Eleven impenetrable particles of unequal masses

Point particles of masses 3, 6, 6, 3, 2, 6, 2, 2, 2, 6 and 6 keep that order in a hard box of length 1. H = −Σ(1/mᵢ)∂ᵢ², and ψ vanishes at every contact, so this is a billiard in an 11-simplex. Bound its ground energy E, in units of π².

Bounds are rounded outwards (lower ones down, upper ones up). Percentages come from the printed bounds.

Equal masses m are free fermions with E = 506/m, and adding mass lowers E, so 253/3 ≤ E ≤ 253.

Let s₀, …, s₁₁ be the gaps. Their product φ is positive, and its local energy Hφ/φ, whose minimum is a lower bound (Barta), is 2/(3s₀s₁) + 1/(3s₁s₂) + 1/(3s₂s₃) + 2/(3s₃s₄) + 1/(s₄s₅) + 1/(3s₅s₆) + 1/(s₆s₇) + 1/(s₇s₈) + 1/(s₈s₉) + 1/(3s₉s₁₀) + 1/(3s₁₀s₁₁). Apply AM–GM with the weights (8, 4, 4, 6, 8, 3, 8, 6, 8, 4, 6)/65. The resulting monomial is least at s = (8, 12, 8, 10, 14, 11, 11, 14, 14, 12, 10, 6)/130, so π²E ≥ 8×65³/(6⁶·8¹⁶·10²⁰·11²²·12³⁰·14⁴²·16²⁴·18⁹·24²⁰·36⁶)^(1/65), or E ≥ 92.86.

Dropping the kinetic energy of every (k + 1)-th particle turns it into a wall that may stand anywhere. A block between walls costs e/length², and by Hölder the blocks together cost at least (Σ∛e)³. Unequal blocks are triangles and tetrahedra, certified by finite elements. Their e and all cube roots are rounded down.

k | frozen particles | blocks' masses and e | cost
1 | 1, 3, 5, 7, 9, 11 | (6) 1/6; (3) 1/3; (6) 1/6; (2) 1/2; (6) 1/6 | (0.550 + 0.693 + 0.550 + 0.793 + 0.550)³ ≥ 30.84
1 | 2, 4, 6, 8, 10 | (3) 1/3; (6) 1/6; (2) 1/2; (2) 1/2; (2) 1/2; (6) 1/6 | (0.693 + 0.550 + 0.793 + 0.793 + 0.793 + 0.550)³ ≥ 72.61
2 | 1, 4, 7, 10 | (6, 6) 5/6; (2, 6) 1.555; (2, 2) 5/2; (6) 1/6 | (0.941 + 1.158 + 1.357 + 0.550)³ ≥ 64.28
2 | 2, 5, 8, 11 | (3) 1/3; (6, 3) 1.214; (6, 2) 1.555; (2, 6) 1.555 | (0.693 + 1.066 + 1.158 + 1.158)³ ≥ 67.66
2 | 3, 6, 9 | (3, 6) 1.214; (3, 2) 2.062; (2, 2) 5/2; (6, 6) 5/6 | (1.066 + 1.272 + 1.357 + 0.941)³ ≥ 99.63
3 | 1, 5, 9 | (6, 6, 3) 3.054; (6, 2, 2) 5.063; (6, 6) 5/6 | (1.450 + 1.717 + 0.941)³ ≥ 69.32
3 | 2, 6, 10 | (3) 1/3; (6, 3, 2) 4.415; (2, 2, 2) 7; (6) 1/6 | (0.693 + 1.640 + 1.912 + 0.550)³ ≥ 110.2
3 | 3, 7, 11 | (3, 6) 1.214; (3, 2, 6) 4.358; (2, 2, 6) 5.063 | (1.066 + 1.633 + 1.717)³ ≥ 86.11
3 | 4, 8 | (3, 6, 6) 3.054; (2, 6, 2) 5.418; (2, 6, 6) 3.665 | (1.450 + 1.756 + 1.541)³ ≥ 106.9

Each particle moves in k of its k + 1 rows, so E ≥ 30.84 + 72.61 ≥ 103.4, E ≥ (64.28 + 67.66 + 99.63)/2 ≥ 115.7 and E ≥ (69.32 + 110.2 + 86.11 + 106.9)/3 ≥ 124.1. From above, try Πsᵃ, with a power a for each gap.

gap | adjacent Σ1/m | a | Σ(1/m)/(2a − 1) | mean s
s₀ | 1/3 | 5/4 | 2/9 | 3.5/47 = 0.074
s₁ | 1/3 + 1/6 = 1/2 | 3/2 | 1/4 | 4/47 = 0.085
s₂ | 1/6 + 1/6 = 1/3 | 5/4 | 2/9 | 3.5/47 = 0.074
s₃ | 1/6 + 1/3 = 1/2 | 3/2 | 1/4 | 4/47 = 0.085
s₄ | 1/3 + 1/2 = 5/6 | 7/4 | 1/3 | 4.5/47 = 0.096
s₅ | 1/2 + 1/6 = 2/3 | 3/2 | 1/3 | 4/47 = 0.085
s₆ | 1/6 + 1/2 = 2/3 | 3/2 | 1/3 | 4/47 = 0.085
s₇ | 1/2 + 1/2 = 1 | 7/4 | 2/5 | 4.5/47 = 0.096
s₈ | 1/2 + 1/2 = 1 | 7/4 | 2/5 | 4.5/47 = 0.096
s₉ | 1/2 + 1/6 = 2/3 | 3/2 | 1/3 | 4/47 = 0.085
s₁₀ | 1/6 + 1/6 = 1/3 | 5/4 | 2/9 | 3.5/47 = 0.074
s₁₁ | 1/6 | 1 | 1/6 | 3/47 = 0.064

With Σ(2a + 1) = 47 and the fourth column's sum, Dirichlet's integral gives π²E ≤ 46×45×(52/15)/4. A polynomial factor improves on it:

degree | terms | E ≤ | excess over 124.1 | time
0 | 1 | 181.8 | 46% | 5 ms
1 | 12 | 179.3 | 44% | 6 ms
2 | 78 | 167.0 | 35% | 10 ms
3 | 364 | 162.6 | 31% | 0.2 s

So 124.1 ≤ E ≤ 162.6, where the lower bound is that of k = 3. The last trial state has the mean gaps (0.070, 0.080, 0.071, 0.081, 0.096, 0.088, 0.090, 0.103, 0.103, 0.089, 0.071, 0.058).